The three lowest ¹P° levels of Be²⁺, with the nucleus screened at κ = 0.015

Two electrons move in continuous space around a fixed nucleus of charge 4. In atomic units,
H = p₁²/2 + p₂²/2 − 4exp(−0.015r₁)/r₁ − 4exp(−0.015r₂)/r₂ + 1/r₁₂.
The ¹P° sector has L = 1, odd parity and symmetry in the positions of 1 and 2. Its continuum starts at E∞, the screened 1s energy of Be³⁺. Enclose its lowest levels E₁ ≤ E₂ ≤ E₃, relative to the binding energies Bₖ = E∞ − Eₖ, taking the bound on E₄ from a homotopy.

Bounds and the final ranges are rounded outwards (lower ends down, upper ends up), but Ritz values along the path to the nearest. Gaps, shortfalls and margins come from the printed numbers, unless stated otherwise.

The start. Dropping 1/r₁₂ leaves H(0), two electrons in −4exp(−0.015r)/r. Counting nodes in interval arithmetic gives −7.94016834 ≤ E∞ ≤ −7.94016833. Every other orbital lies above −2.0, and twice that exceeds E∞, so below E∞ one electron stays in 1s. Screening raises a level by between 0 and 0.06:
orbital | Coulomb | screened ≥ | Coulomb + 0.06
2p | −2.000000 | −1.940563 | −1.940000
3p | −0.888889 | −0.830273 | −0.828889
4p | −0.500000 | −0.442513 | −0.440000
5p | −0.320000 | −0.263930 | −0.260000
6p | −0.222222 | −0.167800 | −0.162222
7p | −0.163265 | −0.110732 | −0.103265
8p | −0.125000 | −0.074528 | −0.065000
9p | −0.098765 | −0.050531 | −0.038765
10p | −0.080000 | −0.034144 | −0.020000
Adding E∞, the lowest ¹P° levels of H(0) are at least −9.8808 (1s2p), −8.7705 (1s3p), −8.3827 (1s4p), −8.2041 (1s5p), −8.1080 (1s6p), −8.0510 (1s7p), −8.0147 (1s8p), −7.9907 (1s9p) and −7.9744 (1s10p).

The homotopy. H(t) = H(0) + t/r₁₂ increases with t, so a lower bound on a level holds for all later t. Each step picks a t at which level j is still under the known bound ρ on level j + 1, and bounds level j by Temple's inequality, Eⱼ ≥ ⟨H⟩ − σ²/(ρ − ⟨H⟩), for a function of 165 terms with variance σ². It starts from H(0)'s level 9, and rounds each bound down:
t | known | ⟨H(t)⟩ | σ² | new
0.35 | E₉ ≥ −7.9744 | −7.97511 | 3.36e-7 | E₈ ≥ −7.9756
0.695 | E₈ ≥ −7.9756 | −7.97668 | 1.14e-6 | E₇ ≥ −7.9778
1 | E₇ ≥ −7.9778 | −7.98145 | 2.30e-6 | E₆ ≥ −7.9821
1 | E₆ ≥ −7.9821 | −8.01146 | 1.93e-5 | E₅ ≥ −8.0122
1 | E₅ ≥ −8.0122 | −8.05812 | 2.97e-4 | E₄ ≥ −8.0646
So the index falls from 9 to 4, and that level's Ritz value at t = 1 is −8.0645.

The lowest Ritz values along the path, in the homotopy's space of 165 terms:
t | E₁ | E₂ | E₃ | E₄ | E₅
0 | −9.8807 | −8.7704 | −8.3827 | −8.2041 | −8.1080
0.25 | −9.6306 | −8.6610 | −8.3215 | −8.1652 | −8.0812
0.5 | −9.3995 | −8.5591 | −8.2646 | −8.1290 | −8.0563
0.75 | −9.1867 | −8.4648 | −8.2118 | −8.0954 | −8.0332
1 | −8.9917 | −8.3780 | −8.1631 | −8.0645 | −8.0120

Temple and Lehmann. Take the bound on E₄ as ρ = −8.0646. No level lies between E₃ and ρ, so (H − E₃)(H + 8.0646) ≥ 0. Any ψ with ⟨H⟩ < −8.0646 and variance σ² then gives E₃ ≥ ⟨H⟩ − σ²/(−8.0646 − ⟨H⟩). Temple's bound uses the third Rayleigh–Ritz function, and Lehmann's the function that maximizes the right-hand side, among
ψ = [w₂P(Ω) + w₁P(Ω − 2)] exp(−4r₁ − 0.58r₂) + w₂P(Ω − 2) exp(−6r₁ − 6r₂) + (1 ↔ 2),
where wⱼ = xⱼ + iyⱼ, and each P(n) is any polynomial of degree n in r₁, r₂, r₁₂ (absent for n < 0). The table gives the Ritz upper bound, that function's variance, the two lower bounds, and the gap from Lehmann to Ritz.
Ω | terms | Ritz | σ² | Temple | Lehmann | gap/B₃ | seconds
1 | 4 | −0.37 | 22.1 | – | – | – | 0.04
2 | 12 | −8.140 | 0.0124 | −8.31 | −8.193 | 0.24 | 0.2
3 | 28 | −8.158 | 0.0152 | −8.33 | −8.169 | 0.049 | 0.3
4 | 55 | −8.1626 | 0.00600 | −8.224 | −8.1644 | 0.0081 | 0.6
5 | 96 | −8.16304 | 0.00158 | −8.180 | −8.16338 | 0.0015 | 2
6 | 154 | −8.16308 | 3.83e-4 | −8.1670 | −8.16327 | 8.5e-4 | 3
Up to Ω = 1 the Ritz value exceeds −8.0646, so no lower bound is given. Interval arithmetic certifies −8.16327 ≤ E₃ ≤ −8.16308, and the upper bound gives the scale B₃ ≈ 0.2229.

A certificate of 10 terms:
ψ = (1 − 1.84r₂ − 0.0168r₁₂ + 0.769r₂² + 0.00842r₂r₁₂ − 0.0812r₂³ − 0.000887r₂²r₁₂) w₂ exp(−4r₁ − 0.58r₂) + (−4.84r₂ − 3.75r₁ + 0.87r₁₂) w₂ exp(−6r₁ − 6r₂) + (1 ↔ 2)
has ⟨H⟩ ≈ −8.10859 and σ² ≈ 0.00266. Subtracting 0.00266/0.04399 gives E₃ ≥ −8.1691, which is 0.027 B₃ short of the upper bound. Refitting without each term in turn, with unrounded coefficients, multiplies the shortfall by 1.1, 1.3, 1.0, 2.0, 1.0, 3.5, 1.0, 1.1, 1.2, 1.0.

Uncertified moments of three trial functions for E₃, where a cusp is the mean logarithmic slope of ψ at contact:
function | Ritz, Ω = 2 | Lehmann, Ω = 2 | Ritz, Ω = 6
⟨r₁⟩ = ⟨r₂⟩ | 5.278 | 5.233 | 4.064
⟨r₁₂⟩ | 10.19 | 10.10 | 7.763
⟨1/r₁₂⟩ | 0.1222 | 0.1114 | 0.1864
cusp in r₁ (Kato's value: −4) | −4.000 | −4.000 | −4.000

Level 2. The lower bound on E₃, rounded down, now serves as ρ = −8.164, with
ψ = [w₂P(Ω) + w₁P(Ω − 2)] exp(−4r₁ − 1.3r₂) + w₂P(Ω − 2) exp(−6r₁ − 6r₂) + (1 ↔ 2).
Ω | terms | Ritz | σ² | Temple | Lehmann | gap/B₂ | seconds
1 | 4 | −8.273 | 0.291 | −11.0 | −9.04 | 1.8 | 0.04
2 | 12 | −8.370 | 0.0442 | −8.59 | −8.49 | 0.27 | 0.2
3 | 28 | −8.37738 | 0.0106 | −8.428 | −8.398 | 0.047 | 0.3
4 | 55 | −8.37795 | 0.00115 | −8.3834 | −8.3809 | 0.0067 | 0.6
5 | 96 | −8.37798 | 1.65e-4 | −8.37876 | −8.37834 | 8.2e-4 | 2
6 | 154 | −8.377985 | 1.46e-5 | −8.378054 | −8.378019 | 7.8e-5 | 3
So −8.378019 ≤ E₂ ≤ −8.377985, and the upper bound gives the scale B₂ ≈ 0.4378.

A certificate of 9 terms:
ψ = (1 − 0.3r₂ + 0.19r₁₂ − 0.052r₁r₂ + 0.054r₁r₁₂ − 0.073r₁₂² − 0.069r₂³ + 0.011r₂r₁₂²) w₂ exp(−4r₁ − 1.3r₂) + (0.63r₁₂) w₂ exp(−6r₁ − 6r₂) + (1 ↔ 2)
has ⟨H⟩ ≈ −8.3769 and σ² ≈ 0.00942. Subtracting 0.00942/0.2129 gives E₂ ≥ −8.422, which is 0.10 B₂ short of the upper bound. Refitted without each term in turn, the shortfall grows by factors of 4.3, 1.5, 1.9, 1.1, 1.1, 1.6, 15, 1.3, 1.2.

Where the slack in E₂ is. By quadrature, each range of the larger distance holds these shares of the Ritz function's probability and variance:
max(r₁, r₂) | probability at Ω = 5 | σ² at Ω = 2 | σ² at Ω = 5
below 0.1 | < 0.1% | 1.9% | 3.7%
0.1 to 0.7 | 1.7% | 66.9% | 51.0%
0.7 to 4 | 41.2% | 26.4% | 38.1%
4 to 10 | 57.0% | 4.8% | 6.9%
above 10 | 0.1% | < 0.1% | 0.3%

Level 1. The lower bound on E₂, rounded down, now serves as ρ = −8.379, with
ψ = [w₂P(Ω) + w₁P(Ω − 2)] exp(−4r₁ − 2.5r₂) + w₂P(Ω − 2) exp(−6r₁ − 6r₂) + (1 ↔ 2).
Ω | terms | Ritz | σ² | Temple | Lehmann | gap/B₁ | seconds
0 | 1 | −8.447 | 2.66 | −48 | −48 | 38 | 0.02
1 | 4 | −8.910 | 0.463 | −9.79 | −9.36 | 0.43 | 0.04
2 | 12 | −8.982 | 0.116 | −9.18 | −9.007 | 0.024 | 0.1
3 | 28 | −8.9908 | 0.0178 | −9.020 | −8.9935 | 0.0026 | 0.3
4 | 55 | −8.99163 | 0.00168 | −8.9944 | −8.99188 | 2.4e-4 | 0.7
5 | 96 | −8.991691 | 1.38e-4 | −8.99192 | −8.991716 | 2.4e-5 | 2
6 | 154 | −8.9916939 | 9.13e-6 | −8.991709 | −8.9916963 | 2.3e-6 | 4
At Ω = 2, by the unrounded values, Lehmann gives up about 0.010 in ⟨H⟩ to cut σ² from 0.116 to 0.0207. So −8.9916963 ≤ E₁ ≤ −8.9916939, and the upper bound gives the scale B₁ ≈ 1.052.

A certificate of 8 terms:
ψ = (1 + 1.1r₂ + 0.49r₁₂ − 0.35r₁r₂ + 0.34r₁r₁₂ − 0.21r₁₂² + 0.61r₂³ + 0.043r₁₂³) w₂ exp(−4r₁ − 2.5r₂) + (1 ↔ 2)
has ⟨H⟩ ≈ −8.9890 and σ² ≈ 0.0101. Subtracting 0.0101/0.61 gives E₁ ≥ −9.006, which is 0.014 B₁ short of the upper bound. Refitted without each term in turn, the shortfall grows by factors of 26, 9.6, 4.2, 2.2, 2.2, 1.7, 19, 1.2.

What mattered for E₁. With the space at Ω = 5 restricted in one way at a time, the unrounded bounds lie this far from the unrounded Ritz value at Ω = 6, in units of B₁:
restriction | terms | Ritz above | Lehmann below
full space | 96 | 2.8e-6 | 2.0e-5
without exp(−6r₁ − 6r₂) | 76 | 1.2e-5 | 1.2e-4
no r₁₂ in P | 41 | 0.0042 | 0.072
even powers of r₁₂ in P | 60 | 5.1e-4 | 0.047
P linear in r₁₂ | 68 | 9.9e-5 | 0.0091
P quadratic in r₁₂ | 84 | 6.2e-6 | 6.0e-4
only the factor w₂ | 76 | 4.8e-6 | 2.5e-5

What the starting level buys:
start at t = 0 | steps in t | E₄ ≥ | margin over E₃'s upper bound, in B₃
E₄ ≥ −8.2041 | none | −8.2041 | too low
E₅ ≥ −8.108 | 0.635 | −8.1125 | 0.23
E₆ ≥ −8.051 | 0.54, 1 | −8.0652 | 0.44
E₇ ≥ −8.0147 | 0.465, 0.915, 1 | −8.0647 | 0.44
E₈ ≥ −7.9907 | 0.405, 0.795, 1, 1 | −8.0647 | 0.44
E₉ ≥ −7.9744 | 0.35, 0.695, 1, 1, 1 | −8.0646 | 0.44

What follows. One unit of energy is about 27.211 eV, and the approximate values come from the lower ends. The last 2 columns show how far each lower bound falls short of the best upper one, divided by that level's scale.
k | Bₖ | ≈ Bₖ in eV | H(0) | Lehmann
1 | 1.0515255 to 1.0515280 | 28.6 | 0.85 | 2.3e-6
2 | 0.437816 to 0.437851 | 11.9 | 0.90 | 7.8e-5
3 | 0.22291 to 0.22311 | 6.07 | 0.99 | 8.5e-4
The fourth ¹P° level is bound by at most 0.13.